Be₂⁶⁺ at a bond length of 0.25: a two-sided bound from Temple's inequality, with a James–Coolidge function

Electrons 1 and 2 move around two fixed nuclei on the z axis: A, of charge 4, at z = −0.125, and B, of charge 4, at z = 0.125. Electron 1's distances from them are a₁ and b₁, electron 2's are a₂ and b₂, u is the distance between the electrons, and ∇ acts on the coordinates of both. E is the ground-state energy. In atomic units, without the constant Coulomb energy between A and B,
  H = −∇²/2 + V, with V = −4/a₁ − 4/a₂ − 4/b₁ − 4/b₂ + 1/u.
The task is to bound E from both sides, without a basis set. Proved bounds are rounded outwards at each step, starting from unrounded values, and the window comes from the printed bounds.

Use the prolate spheroidal coordinates λ₁ = (a₁ + b₁)/0.25 and μ₁ = (a₁ − b₁)/0.25, let p₁ = λ₁² − μ₁², and likewise for electron 2, so that V = 1/u − 64λ₁/p₁ − 64λ₂/p₂. The ground state is unique and positive, so it is a function of λ₁, μ₁, λ₂, μ₂ and u that is symmetric in 1 and 2, and even when μ₁ and μ₂ both change sign. With Δ = ∇²,
  |∇λ₁|² = 64(λ₁² − 1)/p₁, |∇μ₁|² = 64(1 − μ₁²)/p₁, |∇u|² = 2, Δλ₁ = 128λ₁/p₁, Δμ₁ = −128μ₁/p₁, Δu = 4/u,
  ∇λ₁·∇u = (λ₁(p₁ − λ₂² − μ₂² + 64u²) + 2λ₂μ₁μ₂)/(2up₁),
  ∇μ₁·∇u = −(μ₁(−p₁ − λ₂² − μ₂² + 64u²) + 2λ₁λ₂μ₂)/(2up₁),
and likewise with 1 and 2 exchanged. The other products of gradients are 0.

Let E₁ be the next level among states of this form. On these states (H − E)(H − E₁) ≥ 0, as no level lies between. For a trial state with mean ⟨H⟩ < E₁ and variance σ² = ⟨H²⟩ − ⟨H⟩², that gives
  ⟨H⟩ − σ²/(E₁ − ⟨H⟩) ≤ E ≤ ⟨H⟩ (Temple's inequality).
E₁ may be replaced by a proved lower bound that is still above ⟨H⟩, but not by a variational estimate, which is too high. So first bound E₁ from below.

Leaving out the repulsion can only lower each level, and leaves sums of two orbital energies. The two orbitals have opposite angular momenta about the axis, and a larger angular momentum costs more. The lowest such state of this form is 1σg², and every other is at least as high as 1σg2σg, 1σu² or 1πu².

To bound the orbital energies from below, let T = (k² − ∇²)/2 for one electron, and let −U be its attraction to the nuclei. By the Birman–Schwinger principle, it has as many levels below −k²/2 as kT⁻¹U has eigenvalues above k. For one nucleus of charge Z, that operator's eigenvalues are Z/n, and its eigenfunctions are the Sturmians of shell n, which are hydrogen-like orbitals that all have the exponent k. Keep the shells n ≤ N on each nucleus, and raise its other eigenvalues to Z/(N + 1). The result is the constant 8/(N + 1) plus an operator of finite rank, whose eigenvalues come from the Sturmians' overlaps, such as (1 + kR) exp(−kR) for two 1s Sturmians a distance R apart. Solving for k, separately for each parity in x, y and z, gives these lower bounds:
  orbital | N = 1 | N = 2 | N = 3
  1σg | −24.24 | −23.53 | −23.36
  2σg | −8.01 | −7.05 | −6.88
  1σu | −10.81 | −9.38 | −9.17
  1πu | −8.01 | −7.65 | −7.61
Those for N = 3 were verified in interval arithmetic. They give −30.24 for 1σg2σg, −18.34 for 1σu² and −15.22 for 1πu², which proves E₁ ≥ −30.24.

Now take ψ = P exp(−S), with P a polynomial and S = α(λ₁ + λ₂). Then
  Hψ = (WP + ∇S·∇P − ΔP/2) exp(−S), with W = V + ΔS/2 − |∇S|²/2.
If every term of P has a factor 1 + u/2 or u², the pole 1/u cancels. The variance is the mean square of Hψ/ψ − ⟨H⟩, the deviation of the local energy. The tables of regions show where that is large, but do not steer the search. Each round screens the unused terms in a fixed list of 42, with rough integrals and exponents. It shortlists the three that look best and, at random, up to three that look poorer, optimizes these more accurately, and keeps whichever gives the least σ². From round 4 on, it also keeps the runner-up, not counting near-ties, if that cuts σ² by a further 12% or so. For each state that is kept, P is optimized again after S is rounded. These rounds are only computed, and the last state is then treated rigorously.

Start with S = 0.8(λ₁ + λ₂) and P = 1 + u/2.
Then ⟨H⟩ ≈ −42.82 and σ² ≈ 34. Temple's correction is about 34/13 ≈ 2.6.

Round 1. Of five regions, which may overlap, these have the largest shares of the variance:
  region | probability | share of σ² | mean deviation there
  u < 0.2 | 13% | 27% | within ±0.5
  an electron within 0.1 of a nucleus | 22% | 74% | −4
  μ₁μ₂ > 0.4 | 9% | 24% | −6
With the parameters that minimize σ² for each shortlisted term:
  term | its coefficient | ⟨H⟩ | σ²
  (1 + u/2)(μ₁² + μ₂²) | 0.13 | −42.98 | 1.54
  (1 + u/2)(λ₁μ₂² + λ₂μ₁²) | 0.041 | −42.96 | 7.63
  λ₁λ₂(1 + u/2) | no gain (meaning under about 1%)
  u²(λ₁μ₂² + λ₂μ₁²) | 0.089 | −42.83 | 26.0
  (1 + u/2)(λ₁²λ₂ + λ₁λ₂²) | no gain
  (1 + u/2)(λ₁μ₁² + λ₂μ₂²) | 0.11 | −42.90 | 7.35
Keep (1 + u/2)(μ₁² + μ₂²). Rounded, S = 0.79(λ₁ + λ₂) and P = (1 + u/2)(1 + 0.13(μ₁² + μ₂²)).
Then ⟨H⟩ ≈ −42.98 and σ² ≈ 1.6. Temple's correction is about 1.6/13 ≈ 0.12.

Round 2. Of five regions, which may overlap, these have the largest shares of the variance:
  region | probability | share of σ² | mean deviation there
  u < 0.2 | 13% | 34% | −1.3
  an electron within 0.1 of a nucleus | 23% | 33% | 0.2
  μ₁μ₂ > 0.4 | 10% | 19% | −0.8
With the parameters that minimize σ² for each shortlisted term:
  term | its coefficient | ⟨H⟩ | σ²
  u²(λ₁ + λ₂) | −0.036 | −43.002 | 0.930
  u² | −0.34 | −43.008 | 0.517
  u³ | −0.28 | −43.001 | 1.00
  (1 + u/2)(λ₁μ₁μ₂³ + λ₂μ₁³μ₂) | 0.0020 | −42.985 | 1.51
Keep u². Rounded, S = 0.775(λ₁ + λ₂) and P = (1 + u/2)(1 + 0.13(μ₁² + μ₂²)) − 0.35u².
Then ⟨H⟩ ≈ −43.008 and σ² ≈ 0.52. Temple's correction is about 0.52/13 ≈ 0.040.

Round 3. Of five regions, which may overlap, these have the largest shares of the variance:
  region | probability | share of σ² | mean deviation there
  u < 0.2 | 13% | 29% | −0.4
  an electron within 0.1 of a nucleus | 23% | 50% | 0.1
  μ₁μ₂ > 0.4 | 10% | 26% | 0.1
With the parameters that minimize σ² for each shortlisted term:
  term | its coefficient | ⟨H⟩ | σ²
  (1 + u/2)(μ₁⁴μ₂² + μ₁²μ₂⁴) | 0.0075 | −43.008 | 0.449
  u³ | 0.15 | −43.008 | 0.465
  (1 + u/2)(λ₁λ₂μ₁² + λ₁λ₂μ₂²) | −0.00092 | −43.008 | 0.508
  (1 + u/2)(λ₁²μ₂² + λ₂²μ₁²) | −0.00047 | −43.008 | 0.488
  u²(λ₁μ₁μ₂ + λ₂μ₁μ₂) | −0.0076 | −43.008 | 0.500
One more, within 2% of the best, is left out of the table.
Keep (1 + u/2)(μ₁⁴μ₂² + μ₁²μ₂⁴). Rounded, S = 0.775(λ₁ + λ₂) and P = (1 + u/2)(1 + 0.125(μ₁² + μ₂²) + 0.007(μ₁⁴μ₂² + μ₁²μ₂⁴)) − 0.34u².
Then ⟨H⟩ ≈ −43.008 and σ² ≈ 0.45. Temple's correction is about 0.45/13 ≈ 0.035.

Round 4. Of five regions, which may overlap, these have the largest shares of the variance:
  region | probability | share of σ² | mean deviation there
  u < 0.2 | 13% | 28% | −0.4
  an electron within 0.1 of a nucleus | 23% | 47% | within ±0.05
  μ₁μ₂ > 0.4 | 10% | 23% | within ±0.05
With the parameters that minimize σ² for each shortlisted term:
  term | its coefficient | ⟨H⟩ | σ²
  u²(λ₁μ₂² + λ₂μ₁²) | −0.0066 | −43.008 | 0.415
  u²(λ₁ + λ₂) | 0.011 | −43.008 | 0.431
  u²(μ₁² + μ₂²) | −0.042 | −43.008 | 0.400
One more, within 2% of the best, is left out of the table.
Keep u²(μ₁² + μ₂²). Rounded, S = 0.775(λ₁ + λ₂) and P = (1 + u/2)(1 + 0.13(μ₁² + μ₂²) + 0.008(μ₁⁴μ₂² + μ₁²μ₂⁴)) − 0.3u² − 0.04u²(μ₁² + μ₂²).
Then ⟨H⟩ ≈ −43.008 and σ² ≈ 0.41. Temple's correction is about 0.41/13 ≈ 0.032.

Round 5. Of five regions, which may overlap, these have the largest shares of the variance:
  region | probability | share of σ² | mean deviation there
  u < 0.2 | 13% | 32% | −0.5
  an electron within 0.1 of a nucleus | 23% | 41% | within ±0.05
  μ₁μ₂ > 0.4 | 10% | 20% | 0.1
With the parameters that minimize σ² for each shortlisted term:
  term | its coefficient | ⟨H⟩ | σ²
  u³ | 0.16 | −43.008 | 0.345
  u⁴ | 0.083 | −43.008 | 0.360
  (1 + u/2)(λ₁μ₂² + λ₂μ₁²) | no gain
One more, within 2% of the best, is left out of the table.
Keep u³. Rounded, S = 0.774(λ₁ + λ₂) and P = (1 + u/2)(1 + 0.13(μ₁² + μ₂²) + 0.008(μ₁⁴μ₂² + μ₁²μ₂⁴)) − 0.45u² − 0.05u²(μ₁² + μ₂²) + 0.15u³.
Then ⟨H⟩ ≈ −43.009 and σ² ≈ 0.35. Temple's correction is about 0.35/13 ≈ 0.027.

Round 6. With the parameters that minimize σ² for each shortlisted term:
  term | its coefficient | ⟨H⟩ | σ²
  (1 + u/2)(λ₁ + λ₂) | −0.029 | −43.009 | 0.318
  (1 + u/2)(λ₁³ + λ₂³) | −0.00029 | −43.009 | 0.299
  (1 + u/2)(λ₁² + λ₂²) | −0.0032 | −43.010 | 0.241
  (1 + u/2)(λ₁μ₁³μ₂ + λ₂μ₁μ₂³) | −0.0019 | −43.009 | 0.337
  (1 + u/2)(λ₁²λ₂ + λ₁λ₂²) | −0.00041 | −43.009 | 0.281
Keep (1 + u/2)(λ₁² + λ₂²). Rounded, S = 0.764(λ₁ + λ₂) and P = (1 + u/2)(1 + 0.13(μ₁² + μ₂²) + 0.008(μ₁⁴μ₂² + μ₁²μ₂⁴) − 0.003(λ₁² + λ₂²)) − 0.45u² − 0.07u²(μ₁² + μ₂²) + 0.24u³.
Then ⟨H⟩ ≈ −43.010 and σ² ≈ 0.24. Temple's correction is about 0.24/13 ≈ 0.018.

Round 7. Of five regions, which may overlap, these have the largest shares of the variance:
  region | probability | share of σ² | mean deviation there
  u < 0.2 | 13% | 25% | −0.1
  an electron within 0.1 of a nucleus | 23% | 42% | within ±0.05
  μ₁μ₂ > 0.4 | 10% | 22% | 0.3
With the parameters that minimize σ² for each shortlisted term:
  term | its coefficient | ⟨H⟩ | σ²
  (1 + u/2)(λ₁ + λ₂) | 0.028 | −43.010 | 0.235
  μ₁μ₂u³ | no gain
  μ₁μ₂(1 + u/2) | −0.010 | −43.010 | 0.212
  μ₁²μ₂²(1 + u/2) | no gain
  (1 + u/2)(λ₁³ + λ₂³) | 0.00061 | −43.011 | 0.197
  (1 + u/2)(λ₁μ₁μ₂ + λ₂μ₁μ₂) | −0.0031 | −43.011 | 0.211
The table's best two together give σ² ≈ 0.168.
Keep (1 + u/2)(λ₁³ + λ₂³) and (1 + u/2)(λ₁μ₁μ₂ + λ₂μ₁μ₂). Rounded, S = 0.754(λ₁ + λ₂) and P = (1 + u/2)(1 + 0.13(μ₁² + μ₂²) + 0.008(μ₁⁴μ₂² + μ₁²μ₂⁴) − 0.0074(λ₁² + λ₂²) + 0.0006(λ₁³ + λ₂³) − 0.003(λ₁μ₁μ₂ + λ₂μ₁μ₂)) − 0.44u² − 0.08u²(μ₁² + μ₂²) + 0.22u³.
Then ⟨H⟩ ≈ −43.011 and σ² ≈ 0.17. Temple's correction is about 0.17/13 ≈ 0.013.

Round 8. With the parameters that minimize σ² for each shortlisted term:
  term | its coefficient | ⟨H⟩ | σ²
  u²(μ₁³μ₂ + μ₁μ₂³) | no gain
  (1 + u/2)(λ₁²λ₂ + λ₁λ₂²) | −0.00015 | −43.012 | 0.160
  u⁴ | −0.16 | −43.012 | 0.150
  u³(λ₁ + λ₂) | −0.011 | −43.012 | 0.160
  λ₁λ₂(1 + u/2) | −0.00083 | −43.012 | 0.165
Keep u⁴. Rounded, S = 0.75(λ₁ + λ₂) and P = (1 + u/2)(1 + 0.128(μ₁² + μ₂²) + 0.008(μ₁⁴μ₂² + μ₁²μ₂⁴) − 0.009(λ₁² + λ₂²) + 0.00077(λ₁³ + λ₂³) − 0.003(λ₁μ₁μ₂ + λ₂μ₁μ₂)) − 0.53u² − 0.08u²(μ₁² + μ₂²) + 0.5u³ − 0.17u⁴.
Then ⟨H⟩ ≈ −43.012 and σ² ≈ 0.16. Temple's correction is about 0.16/13 ≈ 0.012.

Round 9. Of five regions, which may overlap, these have the largest shares of the variance:
  region | probability | share of σ² | mean deviation there
  u < 0.2 | 13% | 25% | within ±0.05
  an electron within 0.1 of a nucleus | 23% | 39% | within ±0.05
  μ₁μ₂ > 0.4 | 10% | 22% | 0.1
With the parameters that minimize σ² for each shortlisted term:
  term | its coefficient | ⟨H⟩ | σ²
  u²(λ₁μ₁² + λ₂μ₂²) | no gain
  μ₁μ₂u² | 0.052 | −43.012 | 0.142
Two more, within 2% of the best, are left out of the table.
Keep μ₁μ₂u². Rounded, S = 0.75(λ₁ + λ₂) and P = (1 + u/2)(1 + 0.128(μ₁² + μ₂²) + 0.009(μ₁⁴μ₂² + μ₁²μ₂⁴) − 0.0086(λ₁² + λ₂²) + 0.0007(λ₁³ + λ₂³) − 0.005(λ₁μ₁μ₂ + λ₂μ₁μ₂)) − 0.57u² − 0.08u²(μ₁² + μ₂²) + 0.54u³ − 0.18u⁴ + 0.06μ₁μ₂u².
Then ⟨H⟩ ≈ −43.012 and σ² ≈ 0.14. Temple's correction is about 0.14/13 ≈ 0.011.

Round 10. With the parameters that minimize σ² for each shortlisted term:
  term | its coefficient | ⟨H⟩ | σ²
  μ₁²μ₂²u² | no gain
  u³(μ₁² + μ₂²) | 0.064 | −43.012 | 0.132
  (1 + u/2)(μ₁⁴ + μ₂⁴) | 0.0017 | −43.012 | 0.138
  (1 + u/2)(λ₁²λ₂ + λ₁λ₂²) | −0.00012 | −43.012 | 0.136
Keep u³(μ₁² + μ₂²). Rounded, S = 0.75(λ₁ + λ₂) and P = (1 + u/2)(1 + 0.13(μ₁² + μ₂²) + 0.009(μ₁⁴μ₂² + μ₁²μ₂⁴) − 0.0087(λ₁² + λ₂²) + 0.00075(λ₁³ + λ₂³) − 0.006(λ₁μ₁μ₂ + λ₂μ₁μ₂)) − 0.56u² − 0.13u²(μ₁² + μ₂²) + 0.53u³ − 0.2u⁴ + 0.07μ₁μ₂u² + 0.06u³(μ₁² + μ₂²).
Then ⟨H⟩ ≈ −43.012 and σ² ≈ 0.14. Temple's correction is about 0.14/13 ≈ 0.011.

Round 11. Of five regions, which may overlap, these have the largest shares of the variance:
  region | probability | share of σ² | mean deviation there
  u < 0.2 | 13% | 25% | 0.03
  an electron within 0.1 of a nucleus | 23% | 40% | −0.04
  μ₁μ₂ > 0.4 | 10% | 23% | within ±0.05
With the parameters that minimize σ² for each shortlisted term:
  term | its coefficient | ⟨H⟩ | σ²
  (1 + u/2)(λ₁²λ₂ + λ₁λ₂²) | −0.00012 | −43.012 | 0.126
  u²(μ₁³μ₂ + μ₁μ₂³) | no gain
Two more, within 2% of the best, are left out of the table.
Keep (1 + u/2)(λ₁²λ₂ + λ₁λ₂²). Rounded, S = 0.75(λ₁ + λ₂) and P = (1 + u/2)(1 + 0.13(μ₁² + μ₂²) + 0.009(μ₁⁴μ₂² + μ₁²μ₂⁴) − 0.008(λ₁² + λ₂²) + 0.0007(λ₁³ + λ₂³) − 0.006(λ₁μ₁μ₂ + λ₂μ₁μ₂) − 0.0001(λ₁²λ₂ + λ₁λ₂²)) − 0.57u² − 0.13u²(μ₁² + μ₂²) + 0.54u³ − 0.19u⁴ + 0.07μ₁μ₂u² + 0.06u³(μ₁² + μ₂²).
Then ⟨H⟩ ≈ −43.012 and σ² ≈ 0.13. Temple's correction is about 0.13/13 ≈ 0.010.
One more round still finds a gain, but only 11 rounds were planned, so stop here.

For the last state kept, Neumann's expansion of 1/u reduces the integrals to one dimension, where they were enclosed in interval arithmetic. One term of (Hψ)² has a factor 1/u², which that expansion can't treat. It is the square of a vector's component along the line between the electrons, and where they are close it was bounded by the whole vector's square, which adds a little to the variance. The result is ⟨H⟩ ≈ −43.01206 and σ² ≤ 0.132. Temple's correction is at most 0.132/12.7 ≤ 0.0104, which proves −43.0225 ≤ E ≤ −43.0120, a window of 0.011.